Lower bounds from spin-reflection positivity for a 12-site piece of the triangular lattice in the attractive Hubbard model

The sites, with one orbital each, lie on a triangular grid:

 1   2   3       4   5   6
   7   8   9  10      11
        12

The 17 nearest-neighbour bonds are 1–2–3, 4–5–6, 7–8–9–10, 1–7, 2–7, 2–8, 3–8, 3–9, 4–10, 5–11, 6–11, 8–12 and 9–12. The Hamiltonian is H = −t Σ hᵢⱼ + U Σ nᵢ↑nᵢ↓, where hᵢⱼ = Σσ (c†ᵢσ cⱼσ + h.c.) hops along a bond. Here t = 1 and U = −8, so energies are in units of t.

E(N) is the lowest energy of this finite lattice model with N electrons. We certify E(4) and its even neighbours.

Bounds are rounded outwards (lower ones down, upper ones up), unless marked ≈. Differences and percentages come from the printed numbers, and errors marked < are rounded up.

Every multiplet of 4 electrons has a state with two of each spin. Its amplitudes form a 66×66 matrix W, indexed by the up and down occupations a and b. H acts as L(W) = TW + WT + D∘W, where T is the one-body operator for two spinless fermions, ∘ multiplies entries and D(a, b) = −8a·b. So D is minus a Gram matrix.

Replacing a Hermitian W by |W| can't raise that term and changes no other, so some lowest state has W₀ ⪰ 0 (Lieb). If W ≻ 0 and L(W) ⪰ eW, then E(4) tr(W₀W) = tr(W₀L(W)) ≥ e tr(W₀W). This matrix form of Barta's bound needs only 66×66 factorizations for 4,356 amplitudes. The one-electron levels are −3.436, −2.228, −1.768, −0.968, −0.201, 0.230, 0.694, 1, 1.166, 1.608, 1.856 and 2.049. W = 1 has L(W) = 2T − 16, so the lowest two give e ≈ 2×(−5.664) − 16 = −27.328. The best determinant found gives −18.36100 and a converged Lanczos vector −19.55005. Errors below are measured from the latter, as shares of the correlation energy between the two, 1.18905.

The matrix exp(−βT) is a number-projected BCS state, and multiplying its entries by exp(−gD), a Gutzwiller factor, keeps it positive. With tr W² = 1 and δ = 10⁻⁷ added to the diagonal, the largest e and the Rayleigh quotient bracket E(4) (a dash is below −100):

β | g = 0 | g = 0.05 | g = 0.1 | g = 0.2 | g = 0.3
0.1 | [−23.6, −17.7] | [−24.7, −17.2] | [−25.4, −16.8] | [−26.4, −16.4] | [−26.9, −16.1]
0.2 | [−21.1, −18.73] | [−22.5, −18.2] | [−23.8, −17.6] | [−25.5, −16.8] | [−26.5, −16.3]
0.3 | [−26.5, −18.94] | [−21.0, −18.83] | [−22.4, −18.3] | [−24.6, −17.2] | [−26.0, −16.5]
0.5 | [−62, −18.1] | [−24.5, −19.08] | [−20.47, −19.06] | [−23.2, −17.9] | [−25.2, −16.9]
1 | [–, −16.0] | [−38, −18.0] | [−23.7, −19.18] | [−21.6, −18.76] | [−24.0, −17.5]
2 | [–, −15.0] | [−47, −17.2] | [−31, −18.73] | [−24.8, −18.95] | [−24.7, −17.7]

The best lower bound here, at β = 0.5 and g = 0.1, errs by 77%, and the best upper bound, at β = 1 and g = 0.1, by 31%. Lanczos vectors grown from W = 1 needn't be positive, so δ is tuned for their lower bounds.

steps | least eigenvalue of W | δ | E(4) ≥ | error | E(4) ≤ | error
4 | 0.03 | 0.03 | −20.84 | 108% | −19.121 | 36%
8 | −0.02 | 0.1 | −22.06 | 211% | −19.458 | 7.7%
12 | −0.01 | 0.1 | −22.90 | 282% | −19.499 | 4.3%
16 | −0.009 | 0.03 | −21.44 | 159% | −19.537 | 1.1%
24 | −3×10⁻⁴ | 0.003 | −21.08 | 129% | −19.54982 | 0.019%
32 | 5×10⁻⁵ | 10⁻⁴ | −19.73 | 15% | −19.55005 | <0.0009%

After 88 Lanczos steps, W's eigenvalues begin 0.719, 0.339, 0.270, 0.266 and 0.225. With δ = 10⁻⁹ it proves −19.55006 ≤ E(4) ≤ −19.55005, in 0.08 s. Other sectors go the same way.

N | size of W | free electrons | E(N) ≥ | E(N) ≤ | E(N) − E(N − 2)
2 | 12 | −6.872 | −10.2941 | −10.2940 | –
4 | 66 | −11.328 | −19.5501 | −19.5500 | [−9.2561, −9.2559]
6 | 220 | −14.864 | −28.5844 | −28.5843 | [−9.0344, −9.0342]
8 | 495 | −16.800 | −37.0980 | −37.0978 | [−8.5137, −8.5134]

So at N = 4 the next pair costs 0.2215 to 0.2219 more than the last, against 0.920 for free electrons.